The total spin of the ground state of a Heisenberg magnet on a tree of eight sites

Site i has spin sᵢ and spin vector Sᵢ (ħ = 1). How large can the total spin of a ground state be, and how much does a larger spin cost?
  (a) H = S₁·S₂ + S₂·S₃ + S₃·S₄ + S₃·S₅ + S₄·S₆ + S₅·S₇ + S₇·S₈, with spin 1 on sites 1, 2, 4, 5, 6 and 7; 1/2 on sites 3 and 8
  (b) H = S₁·S₂ + S₂·S₃ + S₃·S₄ + 2S₃·S₅ + S₄·S₆ + S₅·S₇ + 2S₇·S₈, with spin 1 on sites 1, 3, 5, 6, 7 and 8; 1/2 on sites 2 and 4
  (c) H = S₁·S₂ + S₂·S₃ + S₃·S₄ + S₃·S₅ + S₄·S₆ + S₅·S₇ + S₇·S₈, with all spins 1/2

Bounds are rounded outwards (lower ones down, upper ones up). Percentages come from the rounded numbers as printed.

(a) First take the state with
  S₅ + S₈ (spin 3/2) and S₃ + S₇ (spin 3/2) coupled to spin 0, with scalar product −15/4
  the singlets S₁·S₂ = S₄·S₆ = −2
In a group of sites at its largest spin p, Sᵢ acts as sᵢ/p times the group's spin, and an inner bond gives sᵢsⱼ. A bond between separate factors of the state gives ⟨Sᵢᶻ⟩⟨Sⱼᶻ⟩. This gives ⟨H⟩ = −2 − 5/6 − 2 − 5/3 − 5/6 = −22/3 ≤ −7.3333.

If the spins of two groups of sites add up to p ≥ q, the scalar product of their spin vectors is at least −q(p + 1). Two groups of sites whose spins add up to p and q have, at total spin S, a scalar product of at least [S(S+1) − p(p+1) − q(q+1)]/2. When a block's field μ equals one of its allowed values of S, S(S+1)/2 − μS is least there. A multiplet of spin 2 or more has a member with Σᵢ Sᵢᶻ ≥ 2. On it, write H as the sum of the left sides in
  (3/5)[S₁·S₂ − (S₁ + S₂)ᶻ] ≥ (3/5)[(2 − 2·2)/2 − 1] = −6/5
  (2/5)S₃·S₅ ≥ −(2/5)·(1/2)·2 = −2/5
  (3/5)[S₄·S₆ − (S₄ + S₆)ᶻ] ≥ −6/5
  (2/5)[S₂·(S₁ + S₃) − (3/2)(S₁ + S₂ + S₃)ᶻ] ≥ (2/5)[(15/4 − 2 − 15/4)/2 − 9/4] = −13/10
  (3/5)S₃·(S₂ + S₄ + S₅) ≥ −(3/5)·(1/2)·4 = −6/5
  (2/5)[S₄·(S₃ + S₆) − (3/2)(S₃ + S₄ + S₆)ᶻ] ≥ −13/10
  (1/5)S₇·(S₅ + S₈) ≥ −(1/5)·1·(5/2) = −1/2
  (4/5)[S₇·(S₅ + S₈) − (3/2)(S₅ + S₇ + S₈)ᶻ] ≥ (4/5)[(15/4 − 2 − 15/4)/2 − 9/4] = −13/5
  (6/5)Σᵢ Sᵢᶻ ≥ 12/5
The shared terms add up: 3/5 + 2/5 = 1 for S₁·S₂, S₄·S₆, S₃·S₄; −3/5 − (2/5)·(3/2) + 6/5 = 0 for S₁ᶻ, S₂ᶻ, S₄ᶻ, S₆ᶻ; 2/5 + 3/5 = 1 for S₃·S₅, S₂·S₃; −(2/5)·(3/2) − (2/5)·(3/2) + 6/5 = 0 for S₃ᶻ; 1/5 + 4/5 = 1 for S₅·S₇, S₇·S₈; −(4/5)·(3/2) + 6/5 = 0 for S₇ᶻ, S₅ᶻ, S₈ᶻ. So its energy is at least −73/10 = −7.3.

Every ground state therefore has spin at most 1, and reaching spin 2 costs at least −73/10 + 22/3 = 1/30 ≥ 0.0333. Numerically (uncertified) the two energies are −7.910 and −6.450, so that is 2.3% of the true cost.

(b) First take the state with
  S₂ and S₁ coupled to spin 1/2 up, with scalar product −1 and ⟨S₁ᶻ⟩ = 2/3, ⟨S₂ᶻ⟩ = −1/6
  S₄ and S₆ coupled to spin 1/2 up, with scalar product −1 and ⟨S₄ᶻ⟩ = −1/6, ⟨S₆ᶻ⟩ = 2/3
  the singlets S₃·S₅ = S₇·S₈ = −2
The moments follow from a rule: if spins p and q are coupled to total spin S with Sᶻ = S, the first has the mean z component [S(S+1) + p(p+1) − q(q+1)]/(2S + 2). This gives ⟨H⟩ = −1 + 2·(−2) − 1 + 2·(−2) = −10.

A multiplet of spin 3 or more has a member with Σᵢ Sᵢᶻ ≥ 3. On it, write H as the sum of the left sides in
  (3/4)[S₁·S₂ − (3/2)(S₁ + S₂)ᶻ] ≥ (3/4)[(15/4 − 2 − 3/4)/2 − 9/4] = −21/16
  (9/8)[S₃·S₅ − (S₃ + S₅)ᶻ] ≥ (9/8)[(2 − 2·2)/2 − 1] = −9/4
  (3/4)[S₄·S₆ − (3/2)(S₄ + S₆)ᶻ] ≥ (3/4)[(15/4 − 3/4 − 2)/2 − 9/4] = −21/16
  (9/8)[S₇·S₈ − (S₇ + S₈)ᶻ] ≥ −9/4
  (1/4)S₂·(S₁ + S₃) ≥ −(1/4)·(1/2)·3 = −3/8
  (3/4)S₃·(S₂ + S₄ + S₅) ≥ −(3/4)·1·3 = −9/4
  (1/4)S₄·(S₃ + S₆) ≥ −3/8
  (1/8)S₅·(S₃ + S₇) ≥ −(1/8)·1·3 = −3/8
  (7/8)S₇·(S₅ + S₈) ≥ −(7/8)·1·3 = −21/8
  (9/8)Σᵢ Sᵢᶻ ≥ 27/8
Here 3/4 + 1/4 = 1 for S₁·S₂, S₄·S₆, S₃·S₄; −(3/4)·(3/2) + 9/8 = 0 for S₁ᶻ, S₂ᶻ, S₄ᶻ, S₆ᶻ; 9/8 + 3/4 + 1/8 = 2 for S₃·S₅; −9/8 + 9/8 = 0 for S₃ᶻ, S₅ᶻ, S₇ᶻ, S₈ᶻ; 9/8 + 7/8 = 2 for S₇·S₈; 1/4 + 3/4 = 1 for S₂·S₃; 1/8 + 7/8 = 1 for S₅·S₇. So its energy is at least −39/4 = −9.75.

Every ground state therefore has spin at most 2, and reaching spin 3 costs at least −39/4 + 10 = 1/4 = 0.25. Numerically the two energies are −10.747 and −8.442, so that is 11% of the true cost.

(c) First take a + 4b + 2c − d, where a = (1,2)(3,4)(5,6)(7,8), b = (1,2)(3,5)(4,6)(7,8), c = (1,8)(2,3)(4,6)(5,7), d = (1,3)(2,7)(4,6)(5,8) are products of singlets (↑↓ − ↓↑)/√2. Between two of them, Sᵢ·Sⱼ is −3/4 or 3/4 times the overlap if their bonds link i to j in an odd or even number of steps, and otherwise 0. So
  ⟨a|H|a⟩ = (3/4)(−1 − 1 − 1) = −9/4
  ⟨a|b⟩ = 1/2, ⟨a|H|b⟩ = (3/8)(−1 − 1 − 1 − 1 − 1) = −15/8
  ⟨a|c⟩ = 1/8, ⟨a|H|c⟩ = (3/32)(−1 − 1 − 1 − 1 − 1 − 1 − 1) = −21/32
  ⟨a|d⟩ = 1/8, ⟨a|H|d⟩ = (3/32)(−1 + 1 − 1 − 1 − 1 + 1 − 1) = −9/32
  ⟨b|H|b⟩ = (3/4)(−1 − 1 − 1 − 1) = −3
  ⟨b|c⟩ = 1/4, ⟨b|H|c⟩ = (3/16)(−1 − 1 − 1 − 1 − 1 − 1) = −9/8
  ⟨b|d⟩ = 1/4, ⟨b|H|d⟩ = (3/16)(−1 + 1 − 1 − 1 + 1 − 1) = −3/8
  ⟨c|H|c⟩ = (3/4)(−1 − 1 − 1) = −9/4
  ⟨c|d⟩ = 1/4, ⟨c|H|d⟩ = (3/16)(1 − 1 − 1 − 1 − 1 + 1) = −3/8
  ⟨d|H|d⟩ = (3/4)(−1) = −3/4
and ⟨H⟩ = [−9/4 + 8·(−15/8) + 4·(−21/32) − 2·(−9/32) + 16·(−3) + 16·(−9/8) − 8·(−3/8) + 4·(−9/4) − 4·(−3/8) − 3/4]/[1 + 8·(1/2) + 4·(1/8) − 2·(1/8) + 16 + 16·(1/4) − 8·(1/4) + 4 − 4·(1/4) + 1] = −1449/436 ≤ −3.3233.

A multiplet of spin 2 or more has a member with Σᵢ Sᵢᶻ ≥ 2. On it, write H as the sum of the left sides in
  (2/3)[S₁·S₂ − (S₁ + S₂)ᶻ] ≥ (2/3)[(2 − 2·(3/4))/2 − 1] = −1/2
  (1/6)[S₃·S₅ − (S₃ + S₅)ᶻ] ≥ (1/6)[(2 − 2·(3/4))/2 − 1] = −1/8
  (2/3)[S₄·S₆ − (S₄ + S₆)ᶻ] ≥ −1/2
  (1/6)[S₇·S₈ − (S₇ + S₈)ᶻ] ≥ −1/8
  (1/3)[S₂·(S₁ + S₃) − (3/2)(S₁ + S₂ + S₃)ᶻ] ≥ (1/3)[(15/4 − 3/4 − 2)/2 − 9/4] = −7/12
  (2/3)S₃·(S₂ + S₄ + S₅) ≥ −(2/3)·(1/2)·(5/2) = −5/6
  (1/3)[S₄·(S₃ + S₆) − (3/2)(S₃ + S₄ + S₆)ᶻ] ≥ −7/12
  (1/6)S₅·(S₃ + S₇) ≥ −(1/6)·(1/2)·2 = −1/6
  (1/6)S₇·(S₅ + S₈) ≥ −1/6
  (2/3)[S₇·(S₅ + S₈) − (3/2)(S₅ + S₇ + S₈)ᶻ] ≥ (2/3)[(15/4 − 3/4 − 2)/2 − 9/4] = −7/6
  (7/6)Σᵢ Sᵢᶻ ≥ 7/3
Here 2/3 + 1/3 = 1 for S₁·S₂, S₄·S₆, S₃·S₄; −2/3 − (1/3)·(3/2) + 7/6 = 0 for S₁ᶻ, S₂ᶻ, S₄ᶻ, S₆ᶻ; 1/6 + 2/3 + 1/6 = 1 for S₃·S₅; −1/6 − (1/3)·(3/2) − (1/3)·(3/2) + 7/6 = 0 for S₃ᶻ; −1/6 − (2/3)·(3/2) + 7/6 = 0 for S₅ᶻ, S₇ᶻ, S₈ᶻ; 1/6 + 1/6 + 2/3 = 1 for S₇·S₈, S₅·S₇; 1/3 + 2/3 = 1 for S₂·S₃. So its energy is at least −29/12 ≥ −2.4167.

Every ground state therefore has spin at most 1, and reaching spin 2 costs at least −29/12 + 1449/436 = 593/654 ≥ 0.9067. Numerically the two energies are −3.361 and −1.896, so that is 62% of the true cost.